Diffusion coefficient of a two-lane exclusion process

Each site of an infinite chain is a rung, with no particle (0), one in the upper (U) or lower (L) lane, or both (2). Strings of adjacent sites change at these rates:
U0 ⇌ 0U: 2 both ways
UL ⇌ 02: 1/2 both ways
20 ⇌ LU: 1/2 both ways
2L ⇌ L2: 1/8 both ways
L0 ⇌ 0L: 1 both ways
LU ⇌ 02: 1/4 both ways
20 ⇌ UL: 1/4 both ways
2U ⇌ U2: 1/16 both ways
U ⇌ L: 2 forward, 1/3 back
In equilibrium the sites are independent, and 0, U, L, 2 have probabilities 1/4, 1/12, 1/2, 1/6. Particles are conserved, so there is no gap: if nothing else is conserved, hydrodynamics predicts that a wave of small wave number k relaxes at the rate Dk². Bound the Green–Kubo coefficient D.

Bounds are rounded outwards (lower ones down, upper ones up). Percentages come from the printed bounds, and the one after “at least” is rounded down.

The density is 11/12, and the particle number's variance per site is χ = 59/144. By the Varadhan–Spohn formula, Dχ is the infimum of ΣPc(d + δG)². The sum is over the forward moves, of probability P, rate c and particle displacement d, and δG is the change in any weighted count G of local patterns. G = 0 gives Dχ ≤ (1/48)(2) + (1/24)(1/2) + (1/24)(1/2) + (1/12)(1/8) + (1/8) + (1/24)(1/4) + (1/24)(1/4) + (1/72)(1/16) = 277/1152, so D ≤ 277/472.

Upper bounds. Let N count a pattern, with * for any site. Scaling one count optimally removes b²/A, where b = ΣPc·d·δG and A = ΣPc·δG². For G = N(2U) − N(U2), the flux Pc splits by (d, δG), apart from (0, 0), as (0, −1): 5/216, (0, 1): 5/216, (1, −2): 91/55296, (1, −1): 505/27648, (1, 0): 1295/6144, (1, 1): 67/6912, (1, 2): 1/13824. The distinct gains from a pattern of up to 2 sites that contains no 0, alone or less its mirror image:
G | b | A | D ≤
N(UL) | 5/768 | 43/256 | 0.5863
N(U2) | 3/512 | 451/10368 | 0.5850
N(L2) | 5/768 | 169/2304 | 0.5855
N(LU) − N(UL) | −5/384 | 77/384 | 0.5849
N(2U) − N(U2) | −3/256 | 0.08113 | 0.5828
N(2L) − N(L2) | −5/384 | 331/2304 | 0.5840
Together, N(2U) − N(U2), N(2L) − N(L2) and N(LU) − N(UL) have A = [[2243,−1538,−1154], [−1538,3972,1356], [−1154,1356,5544]]/27648 and b = (−3/256, −5/384, −5/384). The weights −A⁻¹b = (0.314, 0.183, 0.0855) remove b·A⁻¹b, and give D ≤ 0.5694.

Lower bounds. Take other reversible rates a, of either sign, on the same moves, such that forward minus backward rates in a window equal h(window less its last site) − h(window less its first). Then ΣPa·δG = 0 for every G, and Cauchy–Schwarz gives Dχ ≥ (ΣPad)²/Σ(Pa²/c).
With each rule padded to 2 sites (an odd extra site goes on the right), take a = 16 for U0→0U, 9 for UL→02, 9 for 20→LU, 2 for 2L→L2, 13 for L0→0L, 6 for LU→02, 6 for 20→UL, −1 for 2U→U2, and otherwise 0. Then h = 16[U] + 13[L] + 15[2], where brackets test a pattern. So Dχ ≥ (121/36)²/(3757/72), and D ≥ 0.5284.

Optimizing over all patterns, or all such rates, within a window:
sites | independent choices of a | D ≥ | D ≤ | seconds
2 | 4 | 0.5285 | 0.5694 | 0.01
3 | 10 | 0.5465 | 0.5672 | 0.2
4 | 51 | 0.5634 | 0.5668 | 1
5 | 192 | 0.5644 | – | 3

So 0.5644 ≤ D ≤ 0.5668, a width of 0.42% of the upper bound. The uncorrelated estimate G = 0 is too high by at least 3.5%. With the same rates at other densities (a on 4 sites, G on 3):
density | bound from G = 0 | D ≥ | D ≤
67/308 | 1.050 | 1.041 | 1.044
1/2 | 0.8896 | 0.8723 | 0.8757
19/14 | 0.2997 | 0.2876 | 0.2887
129/76 | 0.1726 | 0.1696 | 0.1698